Ising model on the hexagonal lattice of chains, with J₁, J₂, J₃, J₄ and J₅

The infinite hexagonal lattice of chains consists of the integer points (x, y, z), with metric R² = 3x² + 3xy + 3y² + 2z². Each site has a spin σ = ±1, and H = Σ J σᵢσⱼ, counting each pair once, with couplings labelled by symmetry class.

class | R² | example | pairs per site
1 | 2 | (0,0,0) to (0,0,1) | 1
2 | 3 | (0,0,0) to (1,0,0) | 3
3 | 5 | (0,0,0) to (1,0,1) | 6
4 | 8 | (0,0,0) to (0,0,2) | 1
5 | 9 | (0,0,0) to (1,1,0) | 3

Bound the ground-state energy per site, E₀, for (J₁, J₂, J₃, J₄, J₅) = (6, 3, 1, 4, −6), (3, 3, 2, 1, −1), (−5, 1, −1, −1, 1), (4, 4, −2, −1, −1) and (−6, 4, 3, −2, −1).

With spatial averages C = ⟨σᵢσⱼ⟩, the energy per site is E = J₁C₁ + 3J₂C₂ + 6J₃C₃ + J₄C₄ + 3J₅C₅. An inequality that holds in every state of a small cluster can be averaged over all the cluster's symmetry images. That makes it a linear constraint on these moments in any configuration, periodic or not. Below, a, b, c, … are the values on a cluster's sites, in order, and brackets give the classes of their pairs. Each step adds a constraint that the last optimum violates, and minimizes E again. The steps were picked from a wider search, with the final certificate known.

For (6, 3, 1, 4, −6), E = 6C₁ + 9C₂ + 6C₃ + 4C₄ − 18C₅. Term by term, E ≥ −43 at the moments (C₁, C₂, C₃, C₄, C₅) = (−1, −1, −1, −1, 1).
On the equilateral triangle a (0,0,0), b (1,0,0), c (0,1,0) [all pairs in class 2], ⟨(a+b+c)²⟩ = 3 + 6C₂ ≥ 1, as the sum is odd, so L₁ = 1 + 3C₂ ≥ 0. It was −2 at the last optimum; now linear programming gives E ≥ −37 at (−1, −1/3, −1, −1, 1).
On the straight row a (0,0,0), b (0,0,1), c (0,0,2) [ab, bc in class 1; ac in 4], (a+b+c)² ≥ 1 gives L₂ = 1 + 2C₁ + C₄ ≥ 0. It was −2; now E ≥ −31 at (0, −1/3, −1, −1, 1).
On (0,0,0), (0,1,0), (1,0,1) [ab in 2; ac, bc in 3], (a+b+c)² ≥ 1 gives L₃ = 1 + C₂ + 2C₃ ≥ 0. It was −4/3; now E ≥ −27 at (0, −1/3, −1/3, −1, 1).
On (0,0,0), (1,0,1), (0,0,2) [ab, bc in 3; ac in 4], (a+b+c)² ≥ 1 gives L₄ = 1 + 2C₃ + C₄ ≥ 0. It was −2/3; now E ≥ −79/3 at (−1/3, −1/3, −1/3, −1/3, 1).
On a (0,0,−1), b (0,0,0), c (1,0,0), d (0,1,0), e (0,0,1) [ab, be in 1; bc, bd, cd in 2; ac, ad, ce, de in 3; ae in 4], ⟨(a+b+c+d+e)²⟩ = 5 + 4C₁ + 6C₂ + 8C₃ + 2C₄ ≥ 1, so L₅ = 2 + 2C₁ + 3C₂ + 4C₃ + C₄ ≥ 0. It was −4/3; now E ≥ −25 at (0, −1/3, 0, −1, 1).
The certificate is E + 25 = (3/2)L₁ + (3/2)L₂ + (3/2)L₅ + (1 + C₄) + 18(1 − C₅), in which no term is negative. From above, a search of periodic cells suggests σ = −1 only where 4x − 4y + 3z ≡ 0, 1, 2, 3, 4, 5 mod 12 (12-site cell). Per cell 6 of 12, 24 of 36, 36 of 72, 12 of 12 and 0 of 36 pairs are antiparallel, which matches the optimum, so E₀ = −25.
Relative to the ordering energy (a uniformly random configuration’s energy minus this one’s), 25, the gap went 72%, 48%, 24%, 8.0%, 5.3%, 0, and dropping one constraint reopens it to 12% (L₁), 12% (L₂) or 5.3% (L₅). The simpler choice of σ = −1 only where 2x − 2y − z ≡ 0, 1, 3 mod 6 (6-site cell) has moments (−1/3, −1/3, 0, −1/3, 1), so the certificate's nonzero term is 1 + C₄ = 2/3, and it lies 2/3 above the lower bound.

For (3, 3, 2, 1, −1), E = 3C₁ + 9C₂ + 12C₃ + C₄ − 3C₅. With L₁ to L₅, E ≥ −10 at (−1/3, −1/3, −1/3, 1, 1).
On a (0,0,0), b (1,0,0), c (0,1,0), d (0,0,1), e (1,0,1) [ad, be in 1; ab, ac, bc, de in 2; ae, bd, cd, ce in 3], ⟨(a+b+c+d+e)²⟩ = 5 + 4C₁ + 8C₂ + 8C₃ ≥ 1, so L₆ = 1 + C₁ + 2C₂ + 2C₃ ≥ 0. It was −2/3; now E ≥ −28/3 at (1/3, −1/3, −1/3, −1/3, 1).
The certificate is E + 28/3 = (1/3)L₁ + 3L₃ + L₅ + L₆ + 3(1 − C₅). Take σ = −1 only where 2x − 2y − z ≡ 0, 1, 2 mod 6 (6-site cell). Per cell 2 of 6, 12 of 18, 24 of 36, 4 of 6 and 0 of 18 pairs are antiparallel, which matches the optimum, so E₀ = −28/3.
Relative to the ordering energy, 28/3, the gap went 7.1%, 0, and dropping one constraint reopens it to 7.1% (L₁), 18% (L₃) or 7.1% (L₆). Dropping just L₅ costs nothing. For general couplings the multipliers are (3J₂ + J₄ − J₁ − 3J₃)/3 on L₁, 3J₃ − J₁ on L₃, J₄ on L₅, J₁ − 2J₄ on L₆ and −3J₅ on (1 − C₅). Varying J₅ alone, the proof holds for J₅ ≤ 0.

For (−5, 1, −1, −1, 1), E = −5C₁ + 3C₂ − 6C₃ − C₄ + 3C₅. With L₁ to L₆, E ≥ −16 at (1, −1/3, 1, 1, −1).
On (0,0,0), (1,0,0), (0,0,1) [ac in 1; ab in 2; bc in 3], (a+b−c)² ≥ 1 gives L₇ = 1 − C₁ + C₂ − C₃ ≥ 0. It was −4/3; now E ≥ −12 at (1, 1, 1, 1, −1).
On (0,0,0), (1,1,0), (1,0,1) [ac, bc in 3; ab in 5], (a+b−c)² ≥ 1 gives L₈ = 1 − 2C₃ + C₅ ≥ 0. It was −2; now E ≥ −9 at (1, 0, 0, 1, −1).
On (2,0,0), (0,1,0), (1,2,0) [all pairs in class 5], (a+b+c)² ≥ 1 gives L₉ = 1 + 3C₅ ≥ 0. It was −2; now E ≥ −8 at (1, 1/3, 1/3, 1, −1/3).
The certificate is E + 8 = 3L₇ + (3/2)L₈ + (1/2)L₉ + 2(1 − C₁) + (1 − C₄). Take σ = −1 only where y ≡ 0, 1 mod 4 (4-site cell). Per cell 0 of 4, 4 of 12, 8 of 24, 0 of 4 and 8 of 12 pairs are antiparallel, which matches the optimum, so E₀ = −8.
Relative to the ordering energy, 8, the gap went 100%, 50%, 13%, 0, and dropping one constraint reopens it to 25% (L₇), 25% (L₈) or 13% (L₉). As C₂ = 1/3 + L₇ − (1/2)L₈ + (1/6)L₉ − (1 − C₁), any configuration within ε of E₀ has 1/3 − (1/2)ε ≤ C₂ ≤ 1/3 + (1/3)ε.

For (4, 4, −2, −1, −1), E = 4C₁ + 12C₂ − 12C₃ − C₄ − 3C₅. With L₁ to L₉, E ≥ −24 at (−1, −1/3, 1, 1, 1).
On the sites of L₃, (a+b−c)² ≥ 1 gives L₁₀ = 1 + C₂ − 2C₃ ≥ 0. It was −4/3; now E ≥ −16 at (−1, −1/3, 1/3, 1, 1).
The certificate is E + 16 = 2L₁ + 6L₁₀ + 4(1 + C₁) + (1 − C₄) + 3(1 − C₅). Take σ = −1 only where 2x − 2y + 3z ≡ 0, 1, 2 mod 6 (6-site cell). Per cell 6 of 6, 12 of 18, 12 of 36, 0 of 6 and 0 of 18 pairs are antiparallel, which matches the optimum, so E₀ = −16.
Relative to the ordering energy, 16, the gap went 50%, 0, and dropping one constraint reopens it to 50% (L₁₀). Dropping just L₁ costs nothing. For general couplings the multipliers are J₂ + J₃ on L₁, −3J₃ on L₁₀, J₁ on (1 + C₁), −J₄ on (1 − C₄) and −3J₅ on (1 − C₅). Varying J₃ alone, the proof holds for −4 ≤ J₃ ≤ 0.

For (−6, 4, 3, −2, −1), E = −6C₁ + 12C₂ + 18C₃ − 2C₄ − 3C₅. With L₁ to L₁₀, E ≥ −21 at (1, −1/3, −1/3, 1, 1).
The certificate is E + 21 = L₁ + 9L₃ + 6(1 − C₁) + 2(1 − C₄) + 3(1 − C₅). Take σ = −1 only where x − y ≡ 0 mod 3 (3-site cell). Per cell 0 of 3, 6 of 9, 12 of 18, 0 of 3 and 0 of 9 pairs are antiparallel, which matches the optimum, so E₀ = −21.
Relative to the ordering energy, 21, dropping one constraint reopens the gap to 38% (L₃). Dropping just L₁ costs nothing. As C₃ = −1/3 − (1/6)L₁ + (1/2)L₃, any configuration within ε of E₀ has −1/3 − (1/6)ε ≤ C₃ ≤ −1/3 + (1/18)ε.

The searches whose results were kept took 0.02 s, with candidate clusters and inequalities already listed.